The second heavy-hole miniband of a Ge/SiGe superlattice with seven layers in 12.3 nm

At zero in-plane momentum, a heavy hole's envelope u(z) has H = −(d/dz) p (d/dz) + V, with p = (38.1/m) meV nm² for a relative mass m. These model layers repeat without end:

layer | material | d (nm) | V (meV) | m
1 | Si0.3Ge0.7 | 1.5 | 210 | 0.22
2 | Ge | 2.5 | 0 | 0.2
3 | Si0.3Ge0.7 | 1.5 | 210 | 0.22
4 | Ge | 2.5 | 0 | 0.2
5 | Si0.15Ge0.85 | 1.5 | 100 | 0.21
6 | Si0.3Ge0.7 | 0.8 | 210 | 0.22
7 | Ge | 2 | 0 | 0.2

Enclose miniband 2 for all Bloch vectors, in meV.

All bounds are rounded outwards (lower ones down, upper ones up). Widths, gaps and percentages come from the printed bounds.

A free (Neumann) cut lets u jump, so it can only lower the levels. A hard (Dirichlet) one forces u = 0, and can only raise them. Neither leaves any dependence on the Bloch vector. Cutting all seven interfaces leaves boxes with levels V + p(jπ/d)², from j = 0 if free and j = 1 if hard. Here p ≈ 173.182, 190.50, 173.182, 190.50, 181.4286, 173.182, 190.50 and pπ²/d² ≈ 759.66, 300.83, 759.66, 300.83, 795.83, 2670.7, 470.04. Rounded outwards, the free levels start 0, 0, 0 and the hard ones 301, 301, 471.

Cutting through the middles of layers 1, 3 and 6 leaves three wells.

between layers | lowest free levels ≥ | lowest hard levels ≤
1 and 3 | 62.8, 249.3 | 126.4, 502.3
3 and 6 | 58.6, 186.4 | 92.6, 333.8
6 and 1 | 64.9 | 196.7

Sorted, these put miniband 2 in [62.8, 126.4] and miniband 3 above 64.9, which doesn't separate them.

Each level is certified by a count. A layer's solution with end values u and w gives ⟨H − E⟩ = a(u² + w²) − 2buw, where q = √(|E − V|/p), a = pq cot qd and b = pq/sin qd (hyperbolic if E < V). Adding these forms gives an exact Schur complement, a cyclic matrix in which neighbouring interfaces couple by −b (the last by +b if u is antiperiodic). So the levels below E number Σ ⌊qd/π⌋, over layers with E > V, plus that matrix's negative pivots (Wittrick–Williams).

By Floquet theory the bottom of miniband 2 is the second antiperiodic level. At E = 78.8, with p and q unrounded in the later columns:

layer | E − V | q | qd | a | b
1 | −131.2 | 0.8704 | 1.306 | 174.634 | 88.179
2 | 78.8 | 0.6432 | 1.608 | −4.547 | 122.605
3 | −131.2 | 0.8704 | 1.306 | 174.634 | 88.179
4 | 78.8 | 0.6432 | 1.608 | −4.547 | 122.605
5 | −21.2 | 0.3418 | 0.513 | 131.371 | 115.811
6 | −131.2 | 0.8704 | 0.696 | 250.383 | 199.925
7 | 78.8 | 0.6432 | 1.286 | 35.827 | 127.652

From the interface before layer 1, the diagonal is 210.461, 170.087, 170.087, 170.087, 126.824, 381.754, 286.210 and the corner entry 127.652. These rounded entries have pivots 210, 133, 57.2, 34.1, −314, 424, 0.27, of the same signs as the exact ones, so the count is 0 + 1 = 1 and the bottom is above 78.8.

The top of miniband 2 is the second periodic level. At E = 94.5:

layer | E − V | q | qd | a | b
1 | −115.5 | 0.8167 | 1.225 | 168.145 | 90.941
2 | 94.5 | 0.7043 | 1.761 | −25.804 | 136.631
3 | −115.5 | 0.8167 | 1.225 | 168.145 | 90.941
4 | 94.5 | 0.7043 | 1.761 | −25.804 | 136.631
5 | −5.5 | 0.1741 | 0.261 | 123.690 | 119.588
6 | −115.5 | 0.8167 | 0.653 | 246.435 | 201.811
7 | 94.5 | 0.7043 | 1.409 | 21.950 | 135.956

From the interface before layer 1, the diagonal is 190.095, 142.341, 142.341, 142.341, 97.886, 370.125, 268.385 and the corner entry −135.956. These rounded entries have pivots 190, 98.8, −46.5, 320, 39.6, 8.6, −9.1, of the same signs as the exact ones, so the count is 0 + 2 = 2 and the top is below 94.5.

Bisecting on the same count gives the levels for each choice of cut:

cut at | bottom ≥ | top ≤ | excess over the last row's width | time
every interface | 0 | 301 | 1820% | –
every barrier | 62.8 | 126.4 | 306% | 0.3 s
middle of layer 1 only | 78.5 | 106.7 | 80% | 84 ms on average
middle of layer 2 only | 75.2 | 109.6 | 119% | –
middle of layer 3 only | 70.6 | 95.0 | 56% | –
middle of layer 4 only | 68.2 | 111.9 | 179% | –
middle of layer 5 only | 78.6 | 105.6 | 72% | –
middle of layer 6 only | 72.9 | 94.6 | 38% | –
middle of layer 7 only | 78.2 | 95.8 | 12% | –
no cut | 78.82 | 94.50 | – | 88 ms

The free cut in layer 3 loses about 8.2 at the bottom. Adding γu² just after it and subtracting γu² just before it changes nothing in the uncut crystal, but makes the bound 77.66 at γ = −120, 78.82 at γ = −240 and 77.97 at γ = −480 meV nm. These γ are chosen from the uncut crystal's edge state, as about half, once and twice its p(du/dz)/u ≈ −242 there.

With no cut, the bottom is also at most 78.83 and the top at least 94.49, so the width lies in [15.66, 15.68]. Miniband 1 ends in [66.51, 66.52], so the gap below lies in [12.30, 12.32]. Miniband 3 starts in [114.09, 114.10], so the gap above lies in [19.59, 19.61].